Three-index conditions on a few orbitals: H₃GeOH with Ge–O at 2.1 Å, (6e, 6o)

The model geometry is Cs, with these bond lengths in Å: Ge–O 1.78; O–H1 0.96; Ge–H2 1.53; Ge–H3, Ge–H4 1.54. Angles: H2–Ge–O 104°, H3–Ge–O 111°, H1–O–Ge 115°. Dihedrals: H3–Ge–O–H1 61°, H2–Ge–O–H1 180°. From there Ge–O is set to 2.1 Å, the pieces moving rigidly. H is the Coulomb Hamiltonian of 6 electrons in the 6 natural orbitals of a ¹A′ CASSCF/cc-pVDZ solution, with 19 inner orbitals (13 a′, 6 a″) kept full. This finite model is defined by its integrals in double precision, and its lower bounds say nothing about the continuum.

Orbitals (Cs labels; main atomic weights):
1 (a′): σ(Ge–H2); H2 1s 47%, Ge 4p 31%
2 (a′): σ(O–H1); O 2p 61%, H1 1s 28%
3 (a′): σ(Ge–O); O 2p 70%, Ge 4p 21%
4 (a′): σ*(Ge–O); Ge 4p 37%, O 2p 20%, Ge 4s 18%, non-valence 15%
5 (a′): σ*(O–H1); H1 1s 51%, O 2p 22%, non-valence 10%
6 (a′): σ*(Ge–H2); H2 1s 37%, Ge 4p 36%

The determinant Φ with occupations |222000⟩ lies at −2152.4988 hartree. E is H's lowest singlet eigenvalue, in millihartree (mEh) from there, and −E will be called the correlation energy. On which orbitals must T1 and T2′ be imposed to mend the DQG lower bound?

Energy bounds are rounded outwards (lower ones down, upper ones up). The gaps and percentages that follow come from the printed numbers.

⟨H⟩ is linear in the one- and two-electron density matrices (the moments), so its minimum under conditions that every state obeys is a lower bound, here certified in interval arithmetic. The minimizing moments are called the optimum. With annihilators a, occupations n = a†a and their total N, ⟨B†B⟩ ≥ 0 for any linear combination B of monomials aa (D), a†a† (Q) or a†a (G). For aaa (T1) or a†aa (T2), the three-electron terms cancel in ⟨B†B + BB†⟩ ≥ 0. T2′ is ⟨B†B + CC†⟩ ≥ 0, where C is of type a†aa and B adds single annihilators to it. The moments are spin-invariant, and obey the sum rules ⟨X(N − 6)⟩ = ⟨XS_z⟩ = 0 for X = 1 or a†a.

Full CI (175 ¹A′ functions) gives a state Ψ with the leading weights |222000⟩ 0.956, |220200⟩ 0.017, |202020⟩ 0.0063, |211110⟩ 0.0060, |022002⟩ 0.0053, |022101⟩ 0.0015 and occupations 1.979, 1.975, 1.956, 0.045, 0.025, 0.020. Ψ proves E ≤ −75.4413 and is numerically exact, so a lower bound's gap to that is its own slack. DQG gives E ≥ −78.05 in 0.3 s, a gap of 2.6087 mEh, or 3.5% of the correlation energy.

Restricted to k orbitals, T1 and T2′ are matrices with one row for each operator, or k(2k² − k + 1) spin-adapted rows. The DQG optimum, with (uncertified) occupations 1.978, 1.973, 1.953, 0.048, 0.027, 0.021, violates them by over 10⁻⁵ on 1 of the 15 pairs, 13 of the 20 triples and 15 of the 15 quadruples of orbitals. An eigenvalue is the least value of a condition's mean square over B with coefficients of norm 1. Each line below adds the conditions on one of the most violated sets to DQG, or on all sets of a size at once, as separate matrices.
orbitals | rows | lowest eigenvalue | E ≥ | DQG gap closed
{3,5} | 14 | −0.00020 | −78.05 | 0%
{3,4,5} | 48 | −0.00074 | −78.04 | 0.4%
{2,3,5} | 48 | −0.00069 | −78.04 | 0.4%
{2,4,5} | 48 | −0.00065 | −78.04 | 0.4%
{2,3,4,5} | 116 | −0.0038 | −77.72 | 13%
{2,3,4,6} | 116 | −0.0014 | −77.95 | 3.8%
{3,4,5,6} | 116 | −0.0012 | −77.89 | 6.1%
{2,3,5,6} | 116 | −0.0012 | −78.01 | 1.5%
all pairs | 210 | – | −78.05 | 0%
all triples | 960 | – | −77.99 | 2.3%
all quadruples | 1740 | – | −77.127 | 35%

Now grow the best of those quadruples, 2 [σ(O–H1)], 3 [σ(Ge–O)], 4 [σ*(Ge–O)] and 5 [σ*(O–H1)], by adding each time the orbital that exposes the lowest eigenvalue. The DQG optimum violates T1 on the set. Take B₁ = a₅↓a₃↑a₂↑ and B₂ = a₅↑a₃↓a₂↑ (braces are anticommutators).
rounded mean of | Ψ | DQG
{B₁†, B₁} = n₂↑n₃↑n₅↓ + (1−n₂↑)(1−n₃↑)(1−n₅↓) = 1 − n₂↑ − n₃↑ − n₅↓ + n₂↑n₃↑ + n₂↑n₅↓ + n₃↑n₅↓ | 0.0033 | 0.0023
{B₂†, B₂} = n₂↑n₃↓n₅↑ + (1−n₂↑)(1−n₃↓)(1−n₅↑) | 0.0019 | 0.0000
{B₁†, B₂} = [n₂↑ + (1−n₂↑)]a†₃↑a†₅↓a₅↑a₃↓ = a†₃↑a†₅↓a₅↑a₃↓ | 0.0009 | 0.0013
In the last column B₂ has a mean square of about zero, which by Cauchy–Schwarz leaves no room for such a cross term. For B = B₁ − 2B₂, ⟨B†B + BB†⟩ = 0.0023 + 4×0.0000 − 4×0.0013 = −0.0029, against 0.0073 in Ψ.
The DQG optimum violates T2′ on the set. Take B₁ = a†₂↓a₃↑a₂↑ and B₂ = a†₄↓a₅↑a₂↑.
rounded mean of | Ψ | DQG
{B₁†, B₁} = n₂↑(1−n₂↓)n₃↑ + (1−n₂↑)n₂↓(1−n₃↑) = n₂↓ − n₂↑n₂↓ + n₂↑n₃↑ − n₂↓n₃↑ | 0.0034 | 0.0033
{B₂†, B₂} = n₂↑(1−n₄↓)n₅↑ + (1−n₂↑)n₄↓(1−n₅↑) | 0.0016 | −0.0001
{B₁†, B₂} = [n₂↑ + (1−n₂↑)]a†₃↑a†₄↓a₅↑a₂↓ = a†₃↑a†₄↓a₅↑a₂↓ | 0.0005 | 0.0022
The last column's −0.0001 for B₂ is already impossible, and the cross term makes it worse. For B = B₁ − 2B₂, ⟨B†B + BB†⟩ = 0.0033 − 4×0.0001 − 4×0.0022 = −0.0059, against 0.0078 in Ψ. With 116 rows on {2,3,4,5} (0.5 s), E ≥ −77.72: 13% of the DQG gap is closed.

Adding orbital 1 or 6 would expose an eigenvalue of −0.0025 or −0.0031, so 6 [σ*(Ge–H2)] is next. The previous optimum violates T1 on the enlarged set. Take B₁ = a₅↑a₄↑a₃↑ and B₂ = a₆↑a₄↑a₃↑.
rounded mean of | Ψ | optimum
{B₁†, B₁} = n₃↑n₄↑n₅↑ + (1−n₃↑)(1−n₄↑)(1−n₅↑) = 1 − n₃↑ − n₄↑ − n₅↑ + n₃↑n₄↑ + n₃↑n₅↑ + n₄↑n₅↑ | 0.00080 | 0.00051
{B₂†, B₂} = n₃↑n₄↑n₆↑ + (1−n₃↑)(1−n₄↑)(1−n₆↑) | 0.00032 | 0.00006
{B₁†, B₂} = [n₃↑n₄↑ − (1−n₃↑)(1−n₄↑)]a†₅↑a₆↑ = −(1 − n₃↑ − n₄↑)a†₅↑a₆↑ | 0.00004 | 0.00044
In the last column the cross term's size exceeds the Cauchy–Schwarz limit √(0.00051×0.00006) = 0.00017. For B = B₁ − B₂, ⟨B†B + BB†⟩ = 0.00051 + 0.00006 − 2×0.00044 = −0.00031, against 0.00104 in Ψ.
The previous optimum violates T2′ on the enlarged set. Take B₁ = a†₄↓a₆↑a₅↑, B₂ = a†₆↓a₅↑a₄↑ and B₃ = a†₆↓a₆↑a₅↑.
rounded mean of | Ψ | optimum
{B₁†, B₁} = (1−n₄↓)n₅↑n₆↑ + n₄↓(1−n₅↑)(1−n₆↑) = n₄↓ − n₄↓n₅↑ − n₄↓n₆↑ + n₅↑n₆↑ | 0.01834 | 0.01920
{B₂†, B₂} = n₄↑n₅↑(1−n₆↓) + (1−n₄↑)(1−n₅↑)n₆↓ | 0.00834 | 0.00639
{B₃†, B₃} = n₅↑n₆↑(1−n₆↓) + (1−n₅↑)(1−n₆↑)n₆↓ | 0.00152 | 0.00085
{B₁†, B₂} = [n₅↑ + (1−n₅↑)]a†₆↑a†₆↓a₄↓a₄↑ = a†₆↑a†₆↓a₄↓a₄↑ | 0.00187 | 0.00291
{B₁†, B₃} = −[n₅↑n₆↑ − (1−n₅↑)(1−n₆↑)]a†₆↓a₄↓ = (1 − n₅↑ − n₆↑)a†₆↓a₄↓ | 0.00230 | 0.00208
{B₂†, B₃} = −[n₅↑(1−n₆↓) − (1−n₅↑)n₆↓]a†₄↑a₆↑ = −(n₅↑ − n₆↓)a†₄↑a₆↑ | −0.00262 | −0.00233
For B = B₁ − 2B₂ − 4B₃, the last column gives ⟨B†B + BB†⟩ = 0.01920 + 4×0.00639 + 16×0.00085 − 4×0.00291 − 8×0.00208 − 16×0.00233 = −0.00720, against 0.00822 in Ψ. With 230 rows on {2,3,4,5,6} (0.6 s), E ≥ −76.997: 40% of the DQG gap is closed.

Orbital 1 [σ(Ge–H2)] comes last. The previous optimum violates T1 on the enlarged set. Take B₁ = a₄↑a₂↑a₁↑, B₂ = a₆↑a₃↑a₂↑ and B₃ = a₅↑a₃↑a₂↑.
rounded mean of | Ψ | optimum
{B₁†, B₁} = n₁↑n₂↑n₄↑ + (1−n₁↑)(1−n₂↑)(1−n₄↑) = 1 − n₁↑ − n₂↑ − n₄↑ + n₁↑n₂↑ + n₁↑n₄↑ + n₂↑n₄↑ | 0.0194 | 0.0205
{B₂†, B₂} = n₂↑n₃↑n₆↑ + (1−n₂↑)(1−n₃↑)(1−n₆↑) | 0.0086 | 0.0068
{B₃†, B₃} = n₂↑n₃↑n₅↑ + (1−n₂↑)(1−n₃↑)(1−n₅↑) | 0.0015 | 0.0007
{B₁†, B₂} = −[n₂↑ + (1−n₂↑)]a†₁↑a†₄↑a₆↑a₃↑ = −a†₁↑a†₄↑a₆↑a₃↑ | 0.0004 | −0.0003
{B₁†, B₃} = −[n₂↑ + (1−n₂↑)]a†₁↑a†₄↑a₅↑a₃↑ = −a†₁↑a†₄↑a₅↑a₃↑ | 0.0029 | 0.0040
{B₂†, B₃} = [n₂↑n₃↑ − (1−n₂↑)(1−n₃↑)]a†₆↑a₅↑ = −(1 − n₂↑ − n₃↑)a†₆↑a₅↑ | −0.0023 | −0.0018
For B = B₁ − B₂ − 4B₃, the last column gives ⟨B†B + BB†⟩ = 0.0205 + 0.0068 + 16×0.0007 + 2×0.0003 − 8×0.0040 − 8×0.0018 = −0.0073, against 0.0096 in Ψ.
The previous optimum violates T2′ on the enlarged set. Take B₁ = a†₂↓a₅↑a₁↑, B₂ = a†₃↓a₅↑a₃↑ and B₃ = a†₂↓a₅↑a₂↑.
rounded mean of | Ψ | optimum
{B₁†, B₁} = n₁↑(1−n₂↓)n₅↑ + (1−n₁↑)n₂↓(1−n₅↑) = n₂↓ − n₁↑n₂↓ + n₁↑n₅↑ − n₂↓n₅↑ | 0.01513 | 0.01270
{B₂†, B₂} = n₃↑(1−n₃↓)n₅↑ + (1−n₃↑)n₃↓(1−n₅↑) | 0.00484 | 0.00514
{B₃†, B₃} = n₂↑(1−n₂↓)n₅↑ + (1−n₂↑)n₂↓(1−n₅↑) | 0.00199 | 0.00162
{B₁†, B₂} = [n₅↑ + (1−n₅↑)]a†₁↑a†₃↓a₃↑a₂↓ = a†₁↑a†₃↓a₃↑a₂↓ | −0.00028 | −0.00017
{B₁†, B₃} = [(1−n₂↓)n₅↑ − n₂↓(1−n₅↑)]a†₁↑a₂↑ = −(n₂↓ − n₅↑)a†₁↑a₂↑ | −0.00441 | −0.00396
{B₂†, B₃} = [n₅↑ + (1−n₅↑)]a†₂↓a†₃↑a₃↓a₂↑ = a†₂↓a†₃↑a₃↓a₂↑ | −0.00137 | −0.00154
For B = B₁ + B₂ + 3B₃, the last column gives ⟨B†B + BB†⟩ = 0.01270 + 0.00514 + 9×0.00162 − 2×0.00017 − 6×0.00396 − 6×0.00154 = −0.00092, against 0.00264 in Ψ. With 402 rows on {1,2,3,4,5,6} (2.0 s), E ≥ −75.5856: 94% of the DQG gap is closed, and 0.1443 mEh (0.19% of the correlation energy) is left.

Leaving one orbital out loses part of the full gain, from DQG to T1 and T2′ on all orbitals:
orbital | occupation in Ψ | E ≥ | share of the full gain lost
1 [σ(Ge–H2)] | 1.979 | −76.997 | 57%
2 [σ(O–H1)] | 1.975 | −77.435 | 75%
3 [σ(Ge–O)] | 1.956 | −77.245 | 67%
4 [σ*(Ge–O)] | 0.045 | −77.276 | 69%
5 [σ*(O–H1)] | 0.025 | −77.45 | 76%
6 [σ*(Ge–H2)] | 0.020 | −76.903 | 53%